Quantum Max Cut on a polyhedron of 9 triangles and 3 pentagons

On 11 qubits, hᵢⱼ = (1 − SWAPᵢⱼ)/2 projects on a singlet. Bound the top eigenvalue λ of Σ hᵢⱼ over the 21 edges 1–2, 1–7, 1–9, 2–3, 2–4, 2–5, 3–4, 3–5, 4–5, 4–11, 5–6, 6–7, 6–10, 7–8, 7–9, 7–10, 8–9, 8–10, 9–10, 9–11, 10–11.

Bounds are rounded outwards (lower ones down, upper ones up). Percentages come from the printed bounds, and the share of λ that the matching achieves is rounded down.

Any state's score bounds λ from below. A maximum cut, {1,3,5,8,10,11} | {2,4,6,7,9}, misses 2–4, 3–5, 6–7, 7–9, 8–10, 10–11, and scores 15/2 as a product state. Singlets on the matching 1–2, 3–5, 4–11, 6–10, 7–8 leave 1/4 on the other edges, and score 5 + 16/4 = 9.

From above, a star of d edges has Σh ≤ (d+1)/2, so the positive parts of 2⟨h⟩ − 1 form a fractional matching. Its dual, yᵢ + yⱼ ≥ 1 with y = 1/2 on every vertex, gives λ ≤ (21 + 5.5)/2 = 13.25.

Squares of Hermitian operators are nonnegative, and expand by h² = h and {hᵢⱼ, hᵢₖ} = (hᵢⱼ + hᵢₖ − hⱼₖ)/2. Images are under the 6 symmetries generated by (4 5)(6 11)(7 9) and (1 6)(2 5)(9 10).
  (8 − 5h₁,₂ − 4(h₁,₇ + h₁,₉))² = 64 − 35h₁,₂ − 30(h₁,₇ + h₁,₉) − 10(h₂,₇ + h₂,₉) − 8h₇,₉, weight 3, 3 images
  (7 − 3(h₁,₂ + h₂,₄ + h₂,₅) − 4h₂,₃)² = 49 − 18(h₁,₂ + h₂,₄ + h₂,₅) − 22h₂,₃ − 6(h₁,₃ + h₃,₄ + h₃,₅) − 4.5(h₁,₄ + h₁,₅ + h₄,₅), weight 4, 3 images
  (5 − 3(h₂,₃ + h₃,₄ + h₃,₅))² = 25 − 12(h₂,₃ + h₃,₄ + h₃,₅) − 4.5(h₂,₄ + h₂,₅ + h₄,₅), weight 4
  (5 − 3(h₇,₈ + h₈,₉ + h₈,₁₀))² = 25 − 12(h₇,₈ + h₈,₉ + h₈,₁₀) − 4.5(h₇,₉ + h₇,₁₀ + h₉,₁₀), weight 15
  (3 − 2(h₁,₇ + h₁,₉ + h₇,₉))² = 9 − 6(h₁,₇ + h₁,₉ + h₇,₉), weight 15, 3 images
The weighted sum is ≥ 0, with constant 3×3×64 + 3×4×49 + 4×25 + 15×25 + 3×15×9 = 2044. Dropping non-edges, each coefficient of −h should reach 180:
  1–2, 4–11, 5–6: 3×35 + 4×18 = 177, short by 3 each
  1–7, 1–9, 6–7, 6–10, 9–11, 10–11: 3×30 + 15×6 = 180
  2–3, 3–4, 3–5: 4×22 + 2×4×6 + 4×12 = 184
  2–4, 2–5, 4–5: 2×4×18 + 2×4×4.5 = 180
  7–8, 8–9, 8–10: 15×12 = 180
  7–9, 7–10, 9–10: 3×8 + 15×4.5 + 15×6 = 181.5
Since h ≤ 1, λ ≤ (2044 + 9)/180 < 11.4056.

Diagonalization certifies 10.1924 ≤ λ ≤ 10.1925. Measured from the lower end, the stars are 30% off and these squares 12%. At level k of a hierarchy, a semidefinite program finds the best sum of squares of degree-k polynomials in Paulis or swaps:
  Pauli level 1 (16 moments): λ ≤ 13.2847, 30% off
  swap level 1 (208 moments): λ ≤ 10.6983, 5.0% off
  Pauli level 2 (208 moments, 0.1 s): λ ≤ 10.4784, 2.8% off
  swap level 1 plus products of two edges (1015 moments, 2 s): λ ≤ 10.2125, 0.20% off

Uncertified ⟨h⟩ at swap level 1 (in brackets, one of several top eigenstates, symmetrized), for one edge of each symmetry class: 0.69 (0.61) on 1–2, 0.58 (0.55) on 1–7, 0.54 (0.44) on 2–3, 0.36 (0.44) on 2–4, 0.60 (0.57) on 7–8, 0.21 (0.24) on 7–9. The relaxation puts 17.839 on the 55 pairs within {1…11}, where a total spin ≥ 1/2 allows (11 − 1)(11 + 3)/8 = 17.5. That constraint alone gives 10.5845, closing 22% of the gap.

Total spin 11/2 scores 0. For each lower total spin S, the top eigenvalue, and its bound from swap level 1 with ⟨hS²⟩ = S(S+1)⟨h⟩ imposed:
  S = 9/2, irrep [10,1], dimension 11 − 1 = 10: x/2 ≈ 3.189, where x³ − 14x² + 61x − 79 = 0; bound 3.319
  S = 7/2, irrep [9,2], dimension 55 − 11 = 44: 5.861; bound 6.156
  S = 5/2, irrep [8,3], dimension 165 − 55 = 110: 8.047; bound 8.302
  S = 3/2, irrep [7,4], dimension 330 − 165 = 165: 9.383; bound 9.782
  S = 1/2, irrep [6,5], dimension 462 − 330 = 132: 10.192; bound 10.585
Only S = 1/2 has a bound reaching λ.

By the printed squares alone, the matching achieves 9/11.4056 ≥ 78.9% of λ.